Delsarte–Yudin bounds for 132 particles on the sphere S⁴ with the long-range repulsion −r

N = 132 classical particles lie on the unit sphere in ℝ⁵, and r is the chord between two. The energy E sums −r over all 8646 pairs, and E₀ is its minimum.

Bounds are rounded outwards (lower ones down, upper ones up). Gaps come from the printed bounds, and shares of the gap are rounded so that they add up.

With t = x·y = 1 − r²/2, a pair has f(t) = −(2 − 2t)^(1/2). The zonal polynomials of S⁴ are P₁ = t, P₂ = (5t² − 1)/4, P₃ = (7t³ − 3t)/4, P₄ = (21t⁴ − 14t² + 1)/8, P₅ = (33t⁵ − 30t³ + 5t)/8, P₆ = (429t⁶ − 495t⁴ + 135t² − 5)/64, … By the addition theorem, each structure factor S_k = 1 + (1/66) Σ_pairs P_k(t) is a sum of squares. For h = Σ c_k P_k,
E = 8712 c₀ − 66 h(1) + Σ_pairs (f − h) + 66 Σ_(k≥1) c_k S_k,
so E₀ ≥ 8712 c₀ − 66 h(1) if h ≤ f and c₁, c₂, … ≥ 0.

Where should h touch f? The uniform moments are ⟨t^j⟩ = 0, 1/5, 0, 3/35, 0, 1/21, 0, 1/33, 0, … If S₁ to S_m vanished, a particle's 131 partners would have Σ t^j = 132⟨t^j⟩ − 1 = −1, 127/5, −1, 361/35, −1, 37/7, −1, 3, −1, … up to j = m. Rule m, the Gauss or Radau quadrature for these sums, puts w partners at each root t of a polynomial. As f's derivatives are nonnegative, its Hermite interpolant there is an h ≤ f. Each has c_k ≥ 0, and proves E₀ ≥ 66 Σ w f. The last column is the rule's own 1 + Σ w P_(m+1)(t), which no real configuration can make negative. All entries are calculated from the unrounded t and w.
m | polynomial | t (w) | f(t) | lower bound | S_(m+1)
1 | 131t + 1 | −0.008 (131) | −1.420 | −12274 | −32
2 | (t + 1)(325t − 61) | −1 (21.54), 0.188 (109.46) | −2.000, −1.275 | −12052 | −35
3 | 315t² + 10t − 61 | −0.456 (64.27), 0.424 (66.73) | −1.707, −1.073 | −11964.4 | −14
4 | (t + 1)(427t² − 102t − 61) | −1 (6.32), −0.277 (74.42), 0.516 (50.26) | −2.000, −1.598, −0.9840 | −11947.7 | −15
5 | 392t³ + 35t² − 158t − 5 | −0.666 (29.04), −0.032 (68.27), 0.608 (33.69) | −1.825, −1.436, −0.8854 | −11938.79 | −7.1
6 | (t + 1)(1071t³ − 217t² − 357t + 31) | −1 (2.41), −0.530 (40.09), 0.084 (61.59), 0.648 (26.92) | −2.000, −1.749, −1.353, −0.8390 | −11936.56 | −6.5
7 | 861t⁴ + 210t³ − 504t² − 70t + 31 | −0.784 (13.34), −0.339 (45.32), 0.200 (50.7), 0.679 (21.64) | −1.889, −1.636, −1.265, −0.8010 | −11935.517 | −2.2
8 | (t + 1)(1023t⁴ + 48t³ − 558t² − 16t + 31) | −1 (0.88), −0.704 (18.56), −0.266 (44.89), 0.236 (46.36), 0.687 (20.31) | −2.000, −1.846, −1.591, −1.236, −0.7914 | −11935.359 | 0.94
At m = 9, 891t⁵ + 1155t⁴ − 390t³ − 630t² − 5t + 35 has a root outside (−1, 1). Rule 8 has S₁₀ = 7.8, S₁₁ = −0.87, S₁₂ = −2.3, S₁₃ = 0.55, S₁₄ = 2.3.

For an explicit h of degree 5, round the nodes to −0.7, −0.7, 0, 0, 0.6, 0.6 (doubled where h is tangent). Calculated unrounded and shown to 6 decimals, f's divided differences are
order 0: −1.843909, −1.843909, −1.414214, −1.414214, −0.894427, −0.894427
order 1: 0.542326, 0.61385, 0.707107, 0.866311, 1.118034
order 2: 0.102178, 0.133223, 0.26534, 0.419539
order 3: 0.044351, 0.101628, 0.256999
order 4: 0.044059, 0.119516
order 5: 0.058044
h = −1.843909 + 0.542326(t + 0.7) + 0.102178(t + 0.7)² + 0.044351(t + 0.7)²t + 0.044059(t + 0.7)²t² + 0.058044(t + 0.7)²t²(t − 0.6)
= −1.414214 + 0.707107t + 0.168793t² + 0.085719t³ + 0.090494t⁴ + 0.058044t⁵
= −1.372698 + 0.757663 P₁ + 0.183298 P₂ + 0.079135 P₃ + 0.034474 P₄ + 0.014071 P₅.
Here f − h = (t + 0.7)²t²(t − 0.6)² f⁽⁶⁾(ξ)/720 ≥ 0, h(1) = −0.304057 and E₀ ≥ −11938.9.

Rule 8 violates S₁₁ ≥ 0. Linear programs go further, with h ≤ f proved in interval arithmetic.
degree | k > 8 held at S_k ≈ 0 | nearest shells t (w) with w ≥ 0.01, uncertified | lower bound | next S_k ≤ −0.002 (k ≤ 26) | seconds
11 | 11 | −0.261 (44.62), 0.237 (46.12), 0.687 (20.26) | −11935.355 | S₁₂ = −3.0 | 0.07
12 | 11, 12 | −0.161 (30.89), 0.254 (42.8), 0.689 (19.88) | −11935.330 | S₁₃ = −1.6 | 0.07
13 | 11, 12, 13 | −0.066 (23.68), 0.27 (39.25), 0.69 (19.62) | −11935.317 | S₁₄ = −0.91 | 0.08
14 | 11, 12, 13, 14 | −0.017 (21.95), 0.278 (37), 0.691 (19.51) | −11935.312 | S₂₁ = −0.25 | 0.09
26 | 11, 12, 13, 14, 21 | −0.012 (21.54), 0.279 (36.81), 0.691 (19.5) | −11935.312 | – | 0.1

The best of 213 numerical descents has, numerically, 132 inequivalent sites, with t from −0.955 to 0.775. Its verified energy gives −11935.312 ≤ E₀ ≤ −11935.141. Random positions average −11857.37, so the correlation energy (the amount that the upper bound saves) is 77.77. Relative to the correlation energy, the gap is 436% at degree 1, 150% at 2, 38% at 3, 16% at 4, 4.7% at 5, 1.8% at 6, 0.48% at 7, 0.28% at 8, 0.28% at 11, 0.24% at 12, 0.23% at 13, 0.22% at 14 and 0.22% at 26.

Of the remaining gap of 0.171, Σ (f − h) supplies 50.5% (all shares are uncertified, and from unrounded values). Here the trial's pairs are assigned to the relaxed optimum's nearest shell in t:
r | partners, relaxed | partners, trial | share of gap
0.786 | 19.5 | 20.45 | 42.3%
1.201 | 36.8 | 35.62 | 7.2%
1.423 | 21.5 | 23.27 | 0.4%
1.622 | 27.8 | 17.61 | 0.1%
1.665 | 7.99 | 18.53 | 0.1%
1.839 | 13.4 | 9.14 | 0.1%
1.916 | 3.45 | 6.21 | 0.2%
1.999 | 0.48 | 0.17 | 0.1%
The S_k supply 49.5%, with 9.9% from those that the next table leaves out. Forbidding P_k at degree 26 adds the last column to the relative gap. A 0 means zero within the solvers' tolerance.
k | c_k | relaxed S_k | trial S_k | share of gap | loss
1 | 0.760 | 0 | 1.7×10⁻¹⁰ | under 0.1% | 4200%
2 | 0.190 | 0 | 4.0×10⁻⁶ | under 0.1% | 354%
6 | 0.0122 | 0 | 0.0052 | 2.5% | 4.0%
7 | 0.00483 | 0 | 0.051 | 9.5% | 1.2%
8 | 0.00121 | 0 | 0.27 | 12.8% | 0.088%
9 | 0 | 2.2 | 3.2 | 0% | 0
10 | 0 | 4.9 | 2.3 | 0% | 0
11 | 0.000284 | 0 | 0.66 | 7.3% | 0.019%
12 | 0.000401 | 0 | 0.48 | 7.5% | 0.055%

No slack term can exceed the gap, so a ground state has every r ≥ 0.07 (by interval bounds on the last f − h; the trial's least is 0.671) and S₁ ≤ 0.171/(66c₁) ≤ 0.0035, or |Σx| ≤ 0.68.